Classical spins with pseudo-dipolar terms on the bcc lattice, with J₁, P₁, J₂ and J₃

The infinite bcc lattice consists of the integer points (x, y, z) with all three coordinates even or all odd, with metric R² = x² + y² + z². Each site has a classical unit vector S in three dimensions, and each pair of class 1 has the energy J₁ S·S′ + P₁(n·S)(n·S′), each pair of class 2 has the energy J₂ S·S′ and each pair of class 3 has the energy J₃ S·S′. For the separation (x, y, z) from S to S′, n is the shortest integer vector along it.

class | R² | example | pairs per site
1 | 3 | (0,0,0) to (1,1,1) | 4
2 | 4 | (0,0,0) to (2,0,0) | 3
3 | 8 | (0,0,0) to (2,2,0) | 6

Bound the ground-state energy per site, E₀, for (J₁, P₁, J₂, J₃) = (−5, 2, 2, −2), (−5, 3, −2, 2), (3, −1, −3, 2) and (3, 1, −3, 2).

Decimal bounds are rounded outwards (lower ones down, upper ones up). Gaps come from the printed bounds.

The Luttinger–Tisza method relaxes |S| = 1 on every site to ⟨|S|²⟩ = 1 on average. The energy is then a quadratic form in Fourier modes, so E₀ ≥ min λ(k), where λ is the lowest eigenvalue of Λ = ½ Σ M e^(ik·r), summed over the separations r, with M the matrix of a bond S·MS′. Here k·r = ux + vy + wz. The nonzero upper entries are
Λ(x,x) = Λ(y,y) = Λ(z,z) = 4J₁ cos u cos v cos w + 4P₁ cos u cos v cos w + J₂(cos 2u + cos 2v + cos 2w) + 2J₃(cos 2u cos 2v + cos 2u cos 2w + cos 2v cos 2w)
Λ(x,y) = −4P₁ sin u sin v cos w
Λ(x,z) = −4P₁ sin u cos v sin w
Λ(y,z) = −4P₁ cos u sin v sin w

Symmetric points of the zone, with some exact eigenvalues, are:
k₁ = (0°, 0°, 0°): 4J₁ + 4P₁ + 3J₂ + 6J₃ (×3)
k₂ = (180°, 0°, 0°): 3J₂ + 6J₃ − 4J₁ − 4P₁ (×3)
k₃ = (90°, 90°, 0°): −4P₁ − J₂ − 2J₃, −J₂ − 2J₃, 4P₁ − J₂ − 2J₃
k₄ = (90°, 90°, 90°): 6J₃ − 3J₂ (×3)

For (−5, 2, 2, −2), the largest singular value of M is 5 in class 1, 2 in class 2 and 2 in class 3, so term by term E₀ ≥ −4·5 − 3·2 − 6·2 = −38.
In floating point, λ = −18, 6, −6, −18 at the symmetric points. The least found is −19.0726, at k = (82.2°, 82.2°, 82.2°). A grid of N steps along each reciprocal period misses at most B(2π/N)²/8, where B sums bounds on Λ's second derivatives in those phases. With B = 102, the grids N = 8, 64, 8192 (refined only where needed, in interval arithmetic) have the least λ = −18, −19.0483, −19.0726, and so prove E₀ ≥ −25.9, −19.172, −19.0727, in 0.8 s. The eigenvector there is linearly polarized.
Parallel spins along (−1,0,0) have energies per site, coupling by coupling, of (−20, 8, 6, −12) and E = −18. Coplanar spins at azimuth k·r on the site at r, with k = (86.3°, 86.3°, 93.7°), all at polar angle 90° (as whenever none is given), turning right-handedly about (1,1,−1) and averaged over a common phase, have energies (0.0054, −0.5163, −5.9500, −11.8009) and E ≤ −18.2618. So −19.0727 ≤ E₀ ≤ −18.2618. Relative to the size of the upper bound, the gaps were 108% (terms) and 4.4% (Luttinger–Tisza).

For (−5, 3, −2, 2), the largest singular value of M is 5 in class 1, 2 in class 2 and 2 in class 3, so term by term E₀ ≥ −4·5 − 3·2 − 6·2 = −38.
Here λ = −2, 14, −14, 18 at the symmetric points. The least found is −57/4, at k = (69.3°, 69.3°, 0°). With B = 108, the grids N = 8, 64, 8192 have the least λ = −14.2426, −14.2479, −57/4, and so prove E₀ ≥ −22.6, −14.38, −14.2501, in 3 s. The eigenvector there is linearly polarized.
Collinear spins with periods (1,1,1), (1,−1,1), (2,0,−2), pointing along [−1,0,1] at (0,0,0); [1,0,−1] at (2,0,0), have energies (0, −12, 2, −4) and E = −14. So −14.2501 ≤ E₀ ≤ −14. The gaps were 171% (terms) and 1.8% (Luttinger–Tisza).

For (3, −1, −3, 2), the largest singular value of M is 3 in class 1, 3 in class 2 and 2 in class 3, so term by term E₀ ≥ −4·3 − 3·3 − 6·2 = −33.
Here λ = 11, −5, −5, 21 at the symmetric points. The least found is −9.2667, at k = (115.5°, 21.7°, 0°). With B = 90, the grids N = 8, 64, 8192 have the least λ = −9.2426, −9.2616, −9.26667, and so prove E₀ ≥ −16.2, −9.38, −9.2667, in 7 s. The eigenvector there is linearly polarized.
Coplanar spins, optimized in the 8-site cell with periods (0,2,0), (1,1,3), (5,1,−1) (directions not listed), have energies (−5.85719, 0.00295, −2.99558, −0.15978) and E ≤ −9.0096. So −9.2667 ≤ E₀ ≤ −9.0096. The gaps were 266% (terms) and 2.9% (Luttinger–Tisza).

For (3, 1, −3, 2), the largest singular value of M is 6 in class 1, 3 in class 2 and 2 in class 3, so term by term E₀ ≥ −4·6 − 3·3 − 6·2 = −45.
Here λ = 19, −13, −5, 21 at the symmetric points. The least found is −14, at k = (150°, 30°, 0°). With B = 102, the grids N = 8, 64, 8192 have the least λ = −13.8284, −13.9967, −14.0000, and so prove E₀ ≥ −21.7, −14.12, −14.0001, in 5 s. The eigenvector there is linearly polarized.
Coplanar spins, optimized in the 8-site cell with periods (0,2,0), (2,0,−2), (3,1,5) (directions not listed), have energies (−10.22286, −3.73380, −7.22286, 7.63048) and E ≤ −13.5490. Coplanar spins with k = (166.9°, 13.1°, −31.3°), turning right-handedly about (1,−1,1) and averaged over a common phase, have energies (−9.7268, −3.6066, −6.7641, 6.5236) and E ≤ −13.5739. So −14.0001 ≤ E₀ ≤ −13.5739. The gaps were 232% (terms) and 3.1% (Luttinger–Tisza).